Random isotopes in a harmonic lattice of corner-sharing octahedra: the zero-point energy

Atoms of mass 1 on an infinite lattice of corner-sharing octahedra move in three dimensions. A spring along the unit vector d costs ½K(d·(x_i − x_j))², with K = 1 to first neighbours (4 springs per atom). Independently, with probability 1/2, each atom has its mass multiplied by 3.
Bound the quantum ground-state energy per atom, e, with ħ = 1.

Bounds and ranges, including those in percent, are rounded outwards (lower ends down, upper ends up). Gaps and other percentages come from the printed bounds.

Let ξ = 1 or 1/3 be the factor on an atom's inverse mass, so that ξ_k = ⟨ξᵏ⟩ = 2/3, 5/9, 14/27, 41/81, 122/243. With D the force-constant matrix in mass-weighted coordinates, e = ½ tr √D per atom. This is 2.26426 to 2.26789 if every ξ = 1, and 1.30727 to 1.30937 if every ξ = 1/3. It is jointly concave in the ξ's and, as a trace norm, jointly convex in their square roots. By Jensen's inequality, the uniform crystal with ξ = 2/3 gives e ≤ 1.8518, and that with ξ = 0.622 ≤ ⟨√ξ⟩² gives e ≥ 1.7857. The latter is also the energy of two pure domains, up to rounding.

At most μ₀ = 3 modes per atom can have ω > 0. The moments μ_k = tr Dᵏ per atom are sums over closed walks on the atoms. Staying has the matrix weight Σ K ddᵀ/m, and stepping along a spring −K ddᵀ/m. Using one atom j times brings a factor ξ_j:
μ₁ = 8ξ₁ = 16/3
μ₂ = 24ξ₂ + 8ξ₁² = 152/9
μ₃ = 80ξ₃ + 72ξ₁ξ₂ + 2ξ₁³ = 1856/27
μ₄ = 288ξ₄ + 320ξ₁ξ₃ + 152ξ₂² + 64ξ₁²ξ₂ = 2872/9
μ₅ = 1088ξ₅ + 1440ξ₁ξ₄ + 1320ξ₂ξ₃ + 440ξ₁²ξ₃ + 410ξ₁ξ₂² + 20ξ₁³ξ₂ = 389156/243

Now 2e sums ω over the modes, and μ_k sums ω²ᵏ. By Hölder's inequality, e ≤ ½√(μ₀μ₁) ≤ 2.0000 and e ≥ ½√(μ₁³/μ₂) ≥ 1.4985. Polynomials that are nonnegative for ω ≥ 0 and have no odd power beyond ω, summed over the modes, do better:
(ω − 1)²(ω − 2)²(ω² + 6ω + 11) = ω⁶ − 12ω⁴ + 75ω² − 108ω + 44 ≥ 0, so 216e ≤ 44μ₀ + 75μ₁ − 12μ₂ + μ₃, or e ≤ 1.8430.
ω(ω − 1.5)²(ω − 2)²(244ω³ + 1708ω² + 4309ω + 4116) = 244ω⁸ − 3194ω⁶ + 16155.25ω⁴ − 47655ω² + 37044ω ≥ 0, so 74088e ≥ 47655μ₁ − 16155.25μ₂ + 3194μ₃ − 244μ₄, or e ≥ 1.6603.

Such polynomials with n double roots need the moments up to μ_2n, and the best roots are Gauss nodes. The moments are exact, from an expansion in the fluctuations of ξ with the listed number of terms.
n | μ_2n/μ_(2n−1) | terms | e ≥ | e ≤ | gap/upper bound | seconds from n − 1 to n
2 | 4.64 | 2928 | 1.682 | 1.841 | 8.6% | 0.009
3 | 5.28 | 25848 | 1.739 | 1.811 | 4.0% | 0.05
4 | 5.61 | 214248 | 1.763 | 1.802 | 2.2% | 0.5
5 | 5.82 | 1732224 | 1.7750 | 1.7972 | 1.2% | 6
The moments haven't caught up with the lower bound from uniform crystals, and 1.7857 ≤ e ≤ 1.7972.

The random mixture lies at most 0.65% above two pure domains. At other probabilities, with n = 4 or the domains for the lower bound:
probability | μ₁ | μ₂ | e ≥ | e ≤ | excess over domains
0.1 | 112/15 | 6488/225 | 2.1685 (domains) | 2.1795 | at most 0.51%
0.25 | 20/3 | 218/9 | 2.0250 (domains) | 2.0386 | at most 0.68%
0.75 | 4 | 10 | 1.5465 (domains) | 1.5606 | at most 0.92%
0.9 | 3.2 | 6.08 | 1.4029 (domains) | 1.4141 | at most 0.80%